A quantum dot of eleven unit cubes in two layers

Layer 1:
· A · ·
B C D E
F G · ·
H · · ·

Layer 2:
· · · ·
I · · ·
J · · ·
K · · ·

Layers are stacked along z, with x to the right and y up the page. Bound the lowest eigenvalue λ of the continuum −∇² in the union of A to K, with ψ = 0 on its surface. Is the seven-point finite-difference eigenvalue a bound here?

Bounds are rounded outwards (lower ones down, upper ones up). Gaps come from the printed bounds.

Enlarging the dot lowers λ, so the enclosing 4×4×2 box gives λ ≥ π²(1/16 + 1/16 + 1/4) ≥ 3.701. The ball of the same volume 11, with a radius just under 1.3797, lies lower too (Faber–Krahn), so λ ≥ π²/1.3797² ≥ 5.184. Along a wall-to-wall chord of length ℓ, the kinetic energy is at least π²/ℓ² per unit probability. Summed over the axis-parallel chords through a point, 1/ℓ² is 1/16 + 1/9 + 1/4 = 61/144 in B; 1/9 + 1/4 + 1/4 = 11/18 in F; 1/16 + 1/9 + 1 = 169/144 in C; 1/9 + 1/4 + 1 = 49/36 in G, H, I, J and K; 1/16 + 1 + 1 = 33/16 in D and E; 1/9 + 1 + 1 = 19/9 in A. So λ ≥ 61π²/144 ≥ 4.180.

A plane section, which costs at least its own lowest level (certified separately), can replace two of the chords. Each cube then pays for its section and for the chord normal to it.

normal | sections and their lower bounds | a cheapest cube | λ ≥
x | BFHIJK 3.56; ACG 10.96; D, E 19.73 | B: 3.56 + π²/16 | 4.17
y | BCDEI 9.31; FGJ 9.58; HK 12.33; A 19.73 | B: 9.31 + π²/9 | 10.40
z | ABCDEFGH 4.16; IJK 10.96 | B: 4.16 + π²/4 | 6.62

The inscribed 1×3×2 box BFHIJK gives λ ≤ 49π²/36 ≤ 13.44. A better trial state mixes the normalized ground states of two boxes, each extended by zero: u₁ on BFHIJK (1×3×2, level 13.44) and u₂ on BCFG (2×2×1, level 14.81). Where they overlap, (∫uᵢuⱼ, ∫∇uᵢ·∇uⱼ) is (0.291, 1.77) for u₁u₂. These are rounded to the safe side, and ψ = 10u₁ + 7u₂ has ∫ψ² ≥ 189.74 and ∫|∇ψ|² ≤ 2317.49, so λ ≤ 12.22.

Hersch's method gives each shared face its own number p, and adds p∫ψ² over that face to the energy on one side and −p∫ψ² on the other, which changes nothing in total. Each cube then separates into intervals with these Robin coefficients at their ends (∞ at walls), and λ is at least the lowest cube's level. The table gives each interval's two coefficients and its ground state, with rounded constants and coordinates measured within the cube, and adds up the exact levels, each rounded down.

cube | x ends: ground state | y | z | level ≥
A | (∞, ∞): sin(πx) | (−3, ∞): sinh(2.98(1−y)) | (∞, ∞): sin(πz) | 9.86 − 8.91 + 9.86 = 10.81
B | (∞, 0.9): sin(1.99x) | (−0.2, ∞): sin(1.43(1−y)) | (∞, 1.3): sin(2.12z) | 3.97 + 2.05 + 4.49 = 10.51
C | (−0.9, 3): sinh(0.597(1−x) + 0.20) | (−0.2, 3): sin(1.05(1−y) + 0.34) | (∞, ∞): sin(πz) | −0.36 + 1.09 + 9.86 = 10.59
D | (−3, 3): exp(−3x) | (∞, ∞): sin(πy) | (∞, ∞): sin(πz) | −9.00 + 9.86 + 9.86 = 10.72
E | (−3, ∞): sinh(2.98(1−x)) | (∞, ∞): sin(πy) | (∞, ∞): sin(πz) | −8.91 + 9.86 + 9.86 = 10.81
F | (∞, 1.6): sin(2.20x) | (1.7, 0.2): cos(1.15y − 0.98) | (∞, 1.2): sin(2.09z) | 4.83 + 1.31 + 4.37 = 10.51
G | (−1.6, ∞): sinh(1.43(1−x)) | (∞, 0.2): sin(1.69y) | (∞, ∞): sin(πz) | −2.04 + 2.85 + 9.86 = 10.67
H | (∞, ∞): sin(πx) | (∞, −1.7): sinh(1.55y) | (∞, 0.5): sin(1.84z) | 9.86 − 2.42 + 3.37 = 10.81
I | (∞, ∞): sin(πx) | (−0.4, ∞): sin(1.26(1−y)) | (−1.3, ∞): sinh(0.978(1−z)) | 9.86 + 1.59 − 0.96 = 10.49
J | (∞, ∞): sin(πx) | (1.2, 0.4): cos(1.14y − 0.81) | (−1.2, ∞): sinh(0.790(1−z)) | 9.86 + 1.31 − 0.63 = 10.54
K | (∞, ∞): sin(πx) | (∞, −1.2): sinh(0.790y) | (−0.5, ∞): sin(1.17(1−z)) | 9.86 − 0.63 + 1.35 = 10.58

Hence λ ≥ 10.49, set by I, which beats the planes' 10.40. Subdividing tightens this. Each row below uses the optimal p on its grid for the lower bound, and Rayleigh–Ritz with piecewise triquadratic functions for the upper one. Graded parts grow as 1:3:5 from both ends.

parts per side | numbers p | functions | lower | upper | gap/upper | time
1 | 13 | 27 | 10.57 | 11.66 | 9.3% | 8 ms
2 equal | 184 | 423 | 10.82 | 11.49 | 5.8% | 30 ms
4 equal | 1792 | 4431 | 11.09 | 11.40 | 2.7% | 0.2 s
4 graded | 1792 | 4431 | 11.16 | 11.39 | 2.0% | 0.3 s
6 graded | 6408 | 16247 | 11.26 | 11.37 | 0.97% | 2.0 s

On a box, the seven-point Laplacian always underestimates λ. On this region it gives, in floating point:

spacing | inner points | eigenvalue | verdict
1/2 | 27 | 10.70 | too low
1/3 | 146 | 11.23 | too low
1/4 | 423 | 11.36 | inside the enclosure
1/6 | 1715 | 11.42 | too high
1/8 | 4431 | 11.42 | too high

It errs on both sides, so it is no bound of either kind.